Sturm sequences for eight atoms in a Kerr cavity with eight excitations

A boson a and a spin 4 have H = Ua†²a² + δa†a + g(a†S⁻ + aS⁺), with a†a + Sᶻ = 4. Enclose the two lowest levels E₀ and E₁ for
  (a) U = 3, δ = 1, g = 1
  (b) U = 2, δ = −6, g = 1
  (c) U = −2, δ = −3, g = 2
  (d) U = −1, δ = 8, g = 1

Bounds are rounded outwards (lower ones down, upper ones up), and square roots are rounded up. Percentages come from the rounded numbers as printed, and are rounded up.

(a) In the states with k photons, for k = 0 to 8, H is tridiagonal, and the squared element from k to k + 1 is cₖ = g²(k + 1)(8 − k)(k + 1). The diagonal is d = (0, 1, 8, 21, 40, 65, 96, 133, 176), and c = (8, 28, 54, 80, 100, 108, 98, 64). With √c ≤ (2.9, 5.3, 7.4, 9, 10, 10.4, 9.9, 8), Gershgorin gives E₀ ≥ −7.2. Gaussian elimination writes H − E as a sum of squares, weighted by the pivots q₀ = d₀ − E and qₖ₊₁ = dₖ₊₁ − E − cₖ/qₖ. By Sylvester's law of inertia, as many are negative as there are levels below E. They are exact fractions, shown rounded:
E | pivots (rounded) | levels below E
−4 | 4.00, 3.00, 2.67, 4.75, 27.16, 65.32, 98.35, 136.00, 179.53 | 0
−3.9 | 3.90, 2.85, 2.07, −1.17, 112.03, 68.01, 98.31, 135.90, 179.43 | 1
1 | −1.00, 8.00, 3.50, 4.57, 21.50, 59.35, 93.18, 130.95, 174.51 | 1
1.1 | −1.10, 7.17, 3.00, 1.88, −3.70, 90.92, 93.71, 130.85, 174.41 | 2
So −4 < E₀ < −3.9 and 1 < E₁ < 1.1. E₁ − E₀ is 5 to within 2.0%.

(b) The diagonal is d = (0, −6, −8, −6, 0, 10, 24, 42, 64), and c = (8, 28, 54, 80, 100, 108, 98, 64). With √c ≤ (2.9, 5.3, 7.4, 9, 10, 10.4, 9.9, 8), Gershgorin gives E₀ ≥ −22.4.
E | pivots (rounded) | levels below E
−18.4 | 18.40, 11.97, 8.06, 5.70, 4.37, 5.49, 22.73, 56.09, 81.26 | 0
−18.3 | 18.30, 11.86, 7.94, 5.50, 3.75, 1.64, −23.49, 64.47, 81.31 | 1
−10.7 | 10.70, 3.95, −4.38, 17.02, 6.00, 4.03, 7.90, 40.29, 73.11 | 1
−10.6 | 10.60, 3.85, −4.68, 16.13, 5.64, 2.87, −2.97, 85.60, 73.85 | 2
So −18.4 < E₀ < −18.3 and −10.7 < E₁ < −10.6. E₁ − E₀ is 7.7 to within 1.3%.

(c) The diagonal is d = (0, −3, −10, −21, −36, −55, −78, −105, −136), and c = (32, 112, 216, 320, 400, 432, 392, 256). With √c ≤ (5.7, 10.6, 14.7, 17.9, 20, 20.8, 19.8, 16), Gershgorin gives E₀ ≥ −152.
E | pivots (rounded) | levels below E
−144 | 144.00, 140.78, 133.20, 121.38, 105.36, 85.20, 60.93, 32.57, 0.14 | 0
−143 | 143.00, 139.78, 132.20, 120.37, 104.34, 84.17, 59.87, 31.45, −1.14 | 1
−111 | 111.00, 107.71, 99.96, 87.84, 71.36, 50.39, 24.43, −10.05, 0.48 | 1
−110 | 110.00, 106.71, 98.95, 86.82, 70.31, 49.31, 23.24, −11.87, −4.43 | 2
So −144 < E₀ < −143 and −111 < E₁ < −110. E₁ − E₀ is 33 to within 3.1%.

(d) The diagonal is d = (0, 8, 14, 18, 20, 20, 18, 14, 8), and c = (8, 28, 54, 80, 100, 108, 98, 64). With √c ≤ (2.9, 5.3, 7.4, 9, 10, 10.4, 9.9, 8), Gershgorin gives E₀ ≥ −3.9.
E | pivots (rounded) | levels below E
−1.3 | 1.30, 3.15, 6.40, 10.86, 13.94, 14.12, 11.65, 6.89, 0.01 | 0
−1.2 | 1.20, 2.53, 4.15, 6.18, 8.25, 9.09, 7.31, 1.80, −26.39 | 1
−1.1 | 1.10, 1.83, −0.22, 260.84, 20.79, 16.29, 12.47, 7.24, 0.26 | 1
−1 | 1.00, 1.00, −13.00, 23.15, 17.54, 15.30, 11.94, 6.79, −0.42 | 2
So −1.3 < E₀ < −1.2 and −1.1 < E₁ < −1. E₁ − E₀ is 0.2 to within 50.0%.